Consistent marginals for a spin-(1, ½, ½, 1) Heisenberg strip with four sites and one heptagon per cell

Each cell n ∈ ℤ has spins aₙ, bₙ, cₙ and dₙ of lengths 1, ½, ½ and 1 (ħ = 1), and

H = Σₙ [aₙ·bₙ + bₙ·aₙ₊₁ + aₙ·dₙ + cₙ·aₙ₊₁ + dₙ·cₙ₊₁].

Bound the ground-state energy per cell, e, by requiring a cluster's density matrix to look translation invariant.

Gaps and percentages come from the printed, rounded numbers.

On the consecutive sites d₁, a₂, b₂, c₂, d₂, a₃ (written d₁…a₃), sharing each term equally among its copies gives

K = a₂·b₂ + b₂·a₃ + a₂·d₂ + c₂·a₃ + d₁·c₂,

whose translates add up to H. The lowest sectors of K begin at −4.086 for total spin 0 (9 multiplets), −4.690 for 1 (21) and −4.037 for 2 (21). So e ≥ −4.690 (bounds are verified and rounded outwards). Averaged over translations, the true state has the same reduced density matrix (marginal) on d₁a₂ and d₂a₃, and minimizing ⟨K⟩ under that condition raises the bound to −4.565. To see what matters, each row below requires one more operator to have the same mean on all its copies in the cluster. Each was picked for its gain and simplicity, from up to 13 tried at that step.

operator | copies' means in the previous optimal density matrix | e ≥ | part of the full gain so far
dₙ·aₙ₊₁ | 0.36, −0.75 | −4.567 | 98%

The multipliers of these conditions add terms that cancel between translates. Rounded, they give the certificate

K′ = a₂·b₂ + b₂·a₃ + a₂·d₂ + c₂·a₃ + d₁·c₂ + 0.25 d₁·a₂ − 0.25 d₂·a₃.

The lowest sectors of K′ begin at −3.958 for total spin 0, −4.5732 for 1 and −4.126 for 2. So e ≥ −4.574. The last row's −4.567 uses the multipliers before rounding, and the full −4.565 uses all the conditions, in separate certificates.

On b₁…d₂, equal shares give −4.5, and equal marginals on b₁c₁d₁ and b₂c₂d₂ give −4.199.

operator | copies' means in the previous optimal density matrix | e ≥ | part of the full gain so far
bₙ·dₙ | −0.09, 0.50 | −4.393 | 36%
bₙ·cₙ | 0.25, −0.10 | −4.201 | 99%

Rounded, the multipliers of these conditions give

K″ = a₂·b₂ + b₁·a₂ + a₂·d₂ + c₁·a₂ + d₁·c₂ − 0.5 b₁·d₁ + 0.5 b₂·d₂ + 0.75 b₁·c₁ − 0.75 b₂·c₂.

The lowest sectors of K″ begin at −4.030 for total spin 0, −4.189 for 1 and −4.213 for 2. So e ≥ −4.213. The last row's −4.201 uses the multipliers before rounding, and the full −4.199 uses all the conditions, in separate certificates.

Matrix-product states of bond dimension χ give e ≤ −2.901 (χ = 2), −3.302 (χ = 4), −3.686 (χ = 8), −3.802 (χ = 16) and −3.837 (χ = 32). The best product state found has −2.771, so the correlation energy is about 1.066. The table's three lower bounds impose no condition, equal means for the terms of H, and equal marginals. The gap from the third to −3.837 is given relative to the correlation energy.

best cluster tried of each length | states | no condition | terms of H | marginals | gap | time
d₁…a₃ | 324 | −4.690 | −4.690 | −4.565 | 68% | 0.5 s
b₁…d₂ | 432 | −4.5 | −4.5 | −4.199 | 34% | 0.2 s
b₁…a₃ | 1296 | −4.403 | −4.363 | −4.085 | 23% | 0.4 s
a₁…a₃ | 3888 | −4.275 | −4.158 | −4.030 | 18% | 2 s
b₁…c₃ | 5184 | −4.450 | −4.300 | −4.017 | 17% | 4 s

Hence −4.017 ≤ e ≤ −3.837. The lower bound comes from the marginals on b₁…c₃, by a separate certificate that is not printed. On b₁…c₃, operators outside H close 61% of the gap left at −4.300.

uncertified mean | optimum on 6 spins | on 10 | trial state
aₙ·bₙ | −0.274 | −0.596 | −0.746
bₙ·aₙ₊₁ | −0.928 | −0.545 | −0.404
aₙ·dₙ | −1.936 | −1.457 | −1.395
cₙ·aₙ₊₁ | −0.688 | −0.599 | −0.485
dₙ·cₙ₊₁ | −0.739 | −0.819 | −0.808
dₙ·aₙ₊₁ | −0.279 | −0.144 | −0.114

The optimum has entropy 1.58 bits on d₁…a₃ but 3.13 on d₁a₂, a drop that no translation-invariant state can have. On b₁…c₃ the drop is 1.3 bits.